Entropy of a five-state model with exclusions on the square lattice

Each site of the infinite square lattice is in one of the states a, b, c, d, e. Nearest neighbours must form one of the pairs aa, ab, ac, bd, be, dd, in either order. All allowed configurations have weight 1. Bound κ = lim Z^(1/N), where Z sums these weights on a rectangle of N sites with free boundaries. The entropy per site is ln κ.

Bounds are rounded outwards (lower ones down, upper ones up), and the gaps between them come from the printed numbers.

Let λₙ and μₙ be the growth factors of Z per row on an open strip and on a cylinder, with rows of n sites. Building Z column by column instead uses a matrix S that is symmetric, because the weights are mirror symmetric. Rayleigh's principle for S, with half of a strip as trial vector, gives κ^(n−m) ≥ λₙ/λₘ for odd m < n, and tr Sⁿ gives κⁿ ≤ μₙ for even n (Calkin–Wilf).

Each growth factor is the top eigenvalue of a transfer matrix T. Rows equivalent under spatial symmetry form one class, as do those joined by a slash, which continue alike. Entry (i, j) sums the weights of all rows of class j that can follow one of class i. Rows that are forbidden, or that nothing can follow, are left out.

Strip of 1, on a, b, c, d, e: T = [1 1 1 0 0; 1 0 0 1 1; 1 0 0 0 0; 0 1 0 1 0; 0 1 0 0 0] maps (42, 37, 18, 28, 16) to (97, 86, 42, 65, 37), so 97/42 ≤ λ₁ ≤ 42/18. Numerically, λ₁ ≈ 2.3180.
Strip of 2, on aa, ab, ac, bd, be, dd: T = [1 2 2 0 0 0; 1 1 1 1 1 0; 1 1 1 0 0 0; 0 1 0 1 1 1; 0 1 0 1 1 0; 0 0 0 2 0 1] maps (42, 37, 26, 24, 20, 16) to (168, 149, 105, 97, 81, 64), so 168/42 ≤ λ₂ ≤ 81/20. Numerically, λ₂ ≈ 4.0266. Closing it changes nothing, so μ₂ = λ₂.
Strip of 3, on aaa, aab, aac, aba, abd, abe, aca, bab, bac, bdb, bdd, beb, cac, dbd, dbe, ddd, ebe: T = [1 2 2 1 0 0 1 1 2 0 0 0 1 0 0 0 0; 1 1 1 1 1 1 1 0 0 0 0 0 0 0 0 0 0; 1 1 1 1 0 0 1 0 0 0 0 0 0 0 0 0 0; 1 2 2 0 0 0 0 1 2 1 0 1 1 0 0 0 0; 0 1 0 0 0 0 0 1 1 1 1 1 0 0 0 0 0; 0 1 0 0 0 0 0 1 1 1 0 1 0 0 0 0 0; 1 2 2 0 0 0 0 1 2 0 0 0 1 0 0 0 0; 1 0 0 1 2 2 1 0 0 0 0 0 0 1 2 0 1; 1 0 0 1 1 1 1 0 0 0 0 0 0 0 0 0 0; 0 0 0 1 2 2 0 0 0 0 0 0 0 1 2 1 1; 0 0 0 0 1 0 0 0 0 0 1 0 0 1 1 1 0; 0 0 0 1 2 2 0 0 0 0 0 0 0 1 2 0 1; 1 0 0 1 0 0 1 0 0 0 0 0 0 0 0 0 0; 0 0 0 0 0 0 0 1 0 1 2 1 0 0 0 1 0; 0 0 0 0 0 0 0 1 0 1 1 1 0 0 0 0 0; 0 0 0 0 0 0 0 0 0 1 2 0 0 1 0 1 0; 0 0 0 0 0 0 0 1 0 1 0 1 0 0 0 0 0] maps (38, 25, 20, 35, 17, 16, 29, 30, 19, 21, 8, 20, 14, 13, 11, 8, 10) to (274, 180, 147, 251, 123, 115, 210, 213, 135, 154, 57, 146, 102, 95, 79, 58, 71), so 213/30 ≤ λ₃ ≤ 147/20. Numerically, λ₃ ≈ 7.2111.
Cylinder of 3, on aaa, aab/aac, bdd, ddd: T = [1 6 0 0; 1 4 0 0; 0 0 2 1; 0 0 3 1] has the characteristic factor x² − 5x − 2, so μ₃ = (5 + √33)/2 ≈ 5.3723.
Cylinder of 4, on aaaa, aaab, aaac, abab, abac, abdb, abeb, acac, bdbd, bdbe, bddd, bebe, dddd: T = [1 4 4 2 4 0 0 2 0 0 0 0 0; 1 3 3 1 2 1 1 1 0 0 0 0 0; 1 3 3 1 2 0 0 1 0 0 0 0 0; 1 2 2 1 2 2 2 1 1 2 0 1 0; 1 2 2 1 2 1 1 1 0 0 0 0 0; 0 1 0 1 1 2 2 0 1 2 1 1 0; 0 1 0 1 1 2 2 0 1 2 0 1 0; 1 2 2 1 2 0 0 1 0 0 0 0 0; 0 0 0 1 0 2 2 0 1 2 2 1 1; 0 0 0 1 0 2 2 0 1 2 1 1 0; 0 0 0 0 0 1 0 0 1 1 3 0 1; 0 0 0 1 0 2 2 0 1 2 0 1 0; 0 0 0 0 0 0 0 0 2 0 4 0 1] maps (45, 33, 30, 37, 28, 22, 21, 24, 18, 17, 7, 16, 6) to (531, 394, 351, 442, 331, 259, 252, 288, 211, 198, 84, 191, 70), so 198/17 ≤ μ₄ ≤ 84/7. Numerically, μ₄ ≈ 11.849.

Each eigenvalue lies between a Rayleigh quotient and the largest ratio (Tv)ᵢ/vᵢ of a positive vector (Collatz–Wielandt), and what follows uses those enclosures unrounded, or the exact values. The table takes the best m, and gives the least gap so far in ln κ over the entropy, Δ ≈ 0.60 per site. The time at n = 5 includes finding μ₅.
n | m | κ ≥ | κ ≤ | gap/Δ | time
2 | 1 | 1.7371 | 2.0067 | 24% | <0.01 s
3 | 1 | 1.7637 | – | 22% | <0.01 s
4 | 3 | 1.8056 | 1.8554 | 4.5% | 0.02 s
5 | 3 | 1.8084 | – | 4.3% | 0.06 s
6 | 5 | 1.8133 | 1.8312 | 1.6% | 0.5 s
7 | 5 | 1.8138 | – | 1.6% | 0.6 s
8 | 7 | 1.8149 | 1.8235 | 0.79% | 15 s

Parity matters here: μ₃^(1/3) = 1.751 is below κ. The trial vector may also weight the states a, b, c, d, e along each side of the strip: (4, 3, 3, 2, 2) lifts √(λ₃/λ₁) from 1.7637 to 1.8101, and (2, 2, 4, 1, 3) lifts √(λ₅/λ₃) from 1.8084 to 1.8153.

Altogether 1.8153 ≤ κ ≤ 1.8235, so 0.5962 ≤ ln κ ≤ 0.6008. With activities exp(∓0.2) for state a, μ₈ gives κ ≤ 1.7128 and κ ≤ 2.0853. By convexity, with κ ≥ 1.8153, its share ρ of the sites obeys 0.29 ≤ ρ ≤ 0.70.